Shooting with a truncated series for a Coulomb-plus-linear potential in four dimensions

(a) A particle in four dimensions has H = −∇² + V with V = r − 2/r (ħ²/2m = 1). E₀ is its lowest energy. Enclose E₀ with a few terms of a Taylor series.
(b) As in (a), with V = r − 4/r.
(c) As in (a), with V = r − 6/r.

Bounds are rounded outwards (lower ones down, upper ones up). Gaps and percentages come from the rounded numbers as printed.

(a) The ground state has no node, so work among radial states. Here ∇²ψ = ψ″ + 3ψ′/r, with weight r³.

Solve (H − E)Pφ = 0 by a series P = Σcₙrⁿ with c₀ = 1, and cut it off, leaving (H − E)Pφ = Rφ. If P > 0 and R ≥ 0, Barta's inequality gives E₀ ≥ E. If R ≤ 0 up to a first zero of P, then Pφ cut off there is a trial state, and E₀ ≤ E.

With E = 6/5 and φ = e^(−r), n(n + 2)cₙ = (2n − 1)cₙ₋₁ − (11/5)cₙ₋₂ + cₙ₋₃. So c₁ = 1/3, c₂ = (1 − 11/5)/8 = −3/20, c₃ = (−3/4 − 11/15 + 1)/15 = −29/900 and c₄ = (−203/900 + 33/100 + 1/3)/24 = 197/10800. Stopping there,
  P = 197r⁴/10800 − 29r³/900 − 3r²/20 + r/3 + 1 = (r − 3)²(197r²/10800 + 139r/1800 + 1/9) + 137r²/3600 + 61r/200 > 0
  R = 197r⁵/10800 − 3907r⁴/54000 + 1531r³/18000 = (197/10800)r³(r − 2)² + 11r⁴/18000 + 653r³/54000 ≥ 0
so E₀ ≥ 6/5 = 1.2.

With E = 8/5 and φ = e^(−3r/2), n(n + 2)cₙ = (3n − 1/2)cₙ₋₁ − (77/20)cₙ₋₂ + cₙ₋₃. So c₁ = (5/2)/3 = 5/6, c₂ = (55/12 − 77/20)/8 = 11/120 and c₃ = (187/240 − 77/24 + 1)/15 = −343/3600. Stopping there,
  P(5) = 1 + 25/6 + 55/24 − 1715/144 < 0
  −R = 343r⁴/3600 − 33011r³/72000 + 443r²/720 = (343/3600)r²(r − 5/2)² + 1289r³/72000 + 19r²/960 ≥ 0 up to r = 5
so E₀ ≤ 8/5 = 1.6.

So 1.20 ≤ E₀ ≤ 1.60, a gap of 25% of the kinetic energy (1.58). Numerically (uncertified) E₀ ≈ 1.434. On the same scale the lower bound misses it by 15%, and the upper by 11%.

(b) With E = −1 and φ = e^(−2r), n(n + 2)cₙ = (4n − 2)cₙ₋₁ − 3cₙ₋₂ + cₙ₋₃. So c₁ = 2/3 and c₂ = (4 − 3)/8 = 1/8. Stopping there,
  P = r²/8 + 2r/3 + 1 > 0
  R = r³/8 + 7r²/24 + r/4 ≥ 0
so E₀ ≥ −1.

With E = −2/3 and φ = e^(−3r/2), n(n + 2)cₙ = (3n − 5/2)cₙ₋₁ − (19/12)cₙ₋₂ + cₙ₋₃. So c₁ = (1/2)/3 = 1/6, c₂ = (7/12 − 19/12)/8 = −1/8, c₃ = (−13/16 − 19/72 + 1)/15 = −11/2160 and c₄ = (−209/4320 + 19/96 + 1/6)/24 = 683/51840. Stopping there,
  P = 683r⁴/51840 − 11r³/2160 − r²/8 + r/6 + 1 = (r − 3)²(683r²/51840 + 71r/960 + 1/9) + 57r²/640 + 161r/960 > 0
  R = 683r⁵/51840 − 3229r⁴/124416 + 4951r³/103680 = (683/51840)r³(r − 5/3)² + 745r⁴/41472 + 10409r³/933120 ≥ 0
so E₀ ≥ −2/3 > −0.667.

With E = −2/5 and φ = e^(−2r), n(n + 2)cₙ = (4n − 2)cₙ₋₁ − (18/5)cₙ₋₂ + cₙ₋₃. So c₁ = 2/3, c₂ = (4 − 18/5)/8 = 1/20 and c₃ = (1/2 − 12/5 + 1)/15 = −3/50. Stopping there,
  P(6) = 1 + 4 + 9/5 − 324/25 < 0
  −R = 3r⁴/50 − 133r³/500 + 53r²/150 = (3/50)r²(r − 133/60)² + 3511r²/60000 ≥ 0 up to r = 6
so E₀ ≤ −2/5 = −0.4.

So −0.667 ≤ E₀ ≤ −0.400, a gap of 9.5% of the kinetic energy (2.80). Numerically (uncertified) E₀ ≈ −0.4914. On the same scale the lower bounds −1.000 and −0.667 miss it by 18% and 6.3%, and the upper by 3.3%.

(c) With E = −16/5 and φ = e^(−2r), n(n + 2)cₙ = (4n − 4)cₙ₋₁ − (4/5)cₙ₋₂ + cₙ₋₃. So c₁ = 0/3 = 0, c₂ = (−4/5)/8 = −1/10 and c₃ = (−4/5 + 1)/15 = 1/75. Stopping there,
  P = r³/75 − r²/10 + 1 = (r − 5)²(r/75 + 1/30) + 1/6 > 0
  R = r⁴/75 − 83r³/750 + 6r²/25 = (1/75)r²(r − 83/20)² + 311r²/30000 ≥ 0
so E₀ ≥ −16/5 = −3.2.

With E = −3 and φ = e^(−5r/2), n(n + 2)cₙ = (5n − 7/2)cₙ₋₁ − (13/4)cₙ₋₂ + cₙ₋₃. So c₁ = (3/2)/3 = 1/2, c₂ = (13/4 − 13/4)/8 = 0 and c₃ = (−13/8 + 1)/15 = −1/24. Stopping there,
  P(5) = 1 + 5/2 − 125/24 < 0
  −R = r⁴/24 − 13r³/96 + 3r²/16 = (1/24)r²(r − 13/8)² + 119r²/1536 ≥ 0 up to r = 5
so E₀ ≤ −3.

So −3.200 ≤ E₀ ≤ −3.000, a gap of 4.1% of the kinetic energy (4.84). Numerically (uncertified) E₀ ≈ −3.0602. On the same scale the lower bound misses it by 2.9%, and the upper by 1.2%.